Pairing of 29 active neutrons in the orbits above ¹³²Sn: quasi-spin bounds

Above a frozen core, the model keeps six levels (f7/2, p3/2, p1/2, h9/2, f5/2, i13/2) at ε = 0, 0.9, 1.4, 1.6, 2, 2.7 MeV, with room for 4, 2, 1, 5, 3, 7 time-reversed pairs. Of the 29 neutrons, one in p3/2 stays unpaired (seniority 1), and its fixed energy 0.9 is left out. With p_j pairs in level j, and S₊ = Σ S_j₊ creating a pair in any state,
H = 1.8 p₂ + 2.8 p₃ + 3.2 p₄ + 4 p₅ + 5.4 p₆ − G S₊S₋, G = 0.6 MeV.
Bound the lowest energy E in this sector.

Bounds are rounded outwards (lower ones down, upper ones up), and the terms that go into them to the safe side. Gaps come from the printed numbers, unless stated otherwise.

Blocking leaves Ω = 4, 1, 1, 5, 3, 7 places for 14 pairs. The levels are quasi-spins 2, 1/2, 1/2, 5/2, 3/2, 7/2, with S_j₊S_j₋ = p_j(Ω_j − p_j + 1). The Fermi sea p = (4, 1, 1, 5, 3, 0) gives E ≤ 32.6 − 0.6·(4·1 + 1·1 + 1·1 + 5·1 + 3·1) = 24.2. The total quasi-spin is ≤ 21/2, so its Casimir gives S₊S₋ ≤ 14·8 = 112 and E ≥ 32.6 − 0.6·112 = −34.6. The state φ that attains 112 fills each level to 2/3, and has energy (2/3)·70.4 − 67.2 ≤ −20.2.

Cauchy–Schwarz. Here the hole ordering S₊S₋ = S₋S₊ + 7 does better. With weights w = 0.17, 0.06, 0.07, 0.23, 0.15, 0.32 of sum 1, S₋S₊ ≤ Σ S_j₋S_j₊/w_j, so H ≥ Σ f_j(p_j) − 4.2 with convex f_j:
f₁ = −(0.6/0.17)(p + 1)(4 − p), increments −7.1, 0, 7.1, 14.1
f₂ = 1.8 p − (0.6/0.06)(p + 1)(1 − p), increments 11.8
f₃ = 2.8 p − (0.6/0.07)(p + 1)(1 − p), increments 11.4
f₄ = 3.2 p − (0.6/0.23)(p + 1)(5 − p), increments −4.6, 0.6, 5.8, 11.0, 16.2
f₅ = 4 p − (0.6/0.15)(p + 1)(3 − p), increments 0, 8.0, 16.0
f₆ = 5.4 p − (0.6/0.32)(p + 1)(7 − p), increments −4.0, −0.2, 3.5, 7.3, 11.0, 14.8, 18.5
The 14 smallest increments end at 11.0 (next: 11.4) and give p = (3, 0, 0, 4, 2, 5), so E ≥ −14.12 − 10 − 8.58 − 0.25 − 4 + 4.5 − 4.2 ≥ −36.7.

Schur complement. The state φ draws 14 of 21 places without replacement, so its energy variance is (14·7/20)·[314.4/21 − (70.4/21)²] ≤ 18.3. Orthogonal to φ the quasi-spin is ≤ 19/2, so S₊S₋ ≤ 13·7 and H ≥ 32.6 − 0.6·91 = −22. With φ's energy rounded down, the lower root of (−20.27 − E)(−22 − E) = 18.3 gives E ≥ −25.50.

Two-level pieces. Write H as a sum of five pieces, each with one step of the spectrum and a share of G, so that E is at least the sum of their minima. With q pairs above level k, a piece is tridiagonal in q, for two quasi-spins that Perron–Frobenius makes maximal.
k | piece | quasi-spins | q | lowest ≥
1 | 1.8 q − 0.162 S₊S₋ | 2, 17/2 | 10 to 14 | 1.632
2 | 1 q − 0.102 S₊S₋ | 5/2, 8 | 9 to 14 | −1.131
3 | 0.4 q − 0.042 S₊S₋ | 3, 15/2 | 8 to 14 | −0.871
4 | 0.8 q − 0.108 S₊S₋ | 11/2, 5 | 3 to 10 | −7.109
5 | 1.4 q − 0.186 S₊S₋ | 7, 7/2 | 0 to 7 | −14.867
Piece 1 has diagonal (4.392, 6.354, 8.964, 12.222, 16.128) and off-diagonal −0.162·(√308, √432, √390, √224). Shifted by −1.632, its pivots are 2.76, 1.79, 1.01, 0.456, 1.6 > 0.
Piece 2 has diagonal (1.146, 2.044, 3.35, 5.064, 7.186, 9.716) and off-diagonal −0.102·(√350, √528, √540, √416, √210). Shifted by 1.131, its pivots are 2.28, 1.58, 0.995, 0.548, 0.422, 5.7 > 0.
Piece 3 has diagonal (0.26, 0.534, 0.976, 1.586, 2.364, 3.31, 4.424) and off-diagonal −0.042·(√378, √600, √660, 24, √390, √168). Shifted by 0.871, its pivots are 1.13, 0.815, 0.549, 0.337, 0.216, 0.994, 5.0 > 0.
Summing all five, E ≥ −22.35.

Barta. No off-diagonal element of H is positive, so E is at least the least local energy Hψ/ψ of any ψ > 0. With the amplitude Π x_j^p_j on each placement of the 14 pairs, Hψ/ψ = Σ 2ε_j p_j − G[14 + (Σ p_j/x_j)(Σ (Ω_j − p_j) x_j)]. For x = 1, 0.89, 0.825, 0.8, 0.752, 0.665, the five lowest of the 275 fillings p and the highest are
(4, 1, 1, 5, 3, 0): 32.6 − 0.6·(14 + 16.5751·4.655) ≥ −22.095
(4, 1, 1, 1, 0, 7): 45.6 − 0.6·(14 + 18.1121·5.456) ≥ −22.092
(4, 0, 0, 3, 0, 7): 47.4 − 0.6·(14 + 18.2764·5.571) ≥ −22.091
(4, 0, 0, 0, 3, 7): 49.8 − 0.6·(14 + 18.5157·5.715) ≥ −22.091
(4, 0, 1, 2, 0, 7): 47 − 0.6·(14 + 18.2385·5.546) ≥ −22.091
(1, 1, 1, 5, 3, 3): 48.8 − 0.6·(14 + 18.0864·5.66) ≥ −21.022
So E ≥ −22.095.

The projected BCS state (S₁₊ + 0.88 S₂₊ + 0.81 S₃₊ + 0.79 S₄₊ + 0.74 S₅₊ + 0.66 S₆₊)¹⁴|blocked⟩/14! has a squared norm of about 118, the t¹⁴ coefficient of (1 + t)⁴ (1 + 0.7744 t) (1 + 0.6561 t) (1 + 0.6241 t)⁵ (1 + 0.5476 t)³ (1 + 0.4356 t)⁷. It has ⟨p⟩ ≈ 3.10, 0.726, 0.690, 3.39, 1.94, 4.14 and, from unrounded values, Σ 2ε_j⟨p_j⟩ ≤ 44.2422 and ⟨S₊S₋⟩ ≥ 109.835, so E ≤ 44.2422 − 0.6·109.835 ≤ −21.658. Barta's least and greatest local energies Hψ/ψ for a converged ψ > 0 (275 components, 30 ms) give −21.660 ≤ E ≤ −21.659, with ⟨p⟩ ≈ 3.11, 0.726, 0.693, 3.39, 1.94, 4.14. That upper bound is a gain of 45.859 MeV on the sea, of which this projected state misses 0.0022%.

The column G = 0.6 gives the gap from each lower bound above to −21.659, as a share of that gain. The other two use their own gains, and retuned, unrounded bounds.
method | G = 0.15 | G = 0.6 | G = 2.4 | time
Casimir | 189% | 28% | 6.3% | <1 ms
Cauchy–Schwarz | 45% | 33% | 29% | 40 ms
Schur | 156% | 8.4% | 0.064% | <1 ms
two-level pieces | 29% | 1.5% | 0.082% | 90 ms
Barta | 21% | 0.95% | 0.055% | 30 ms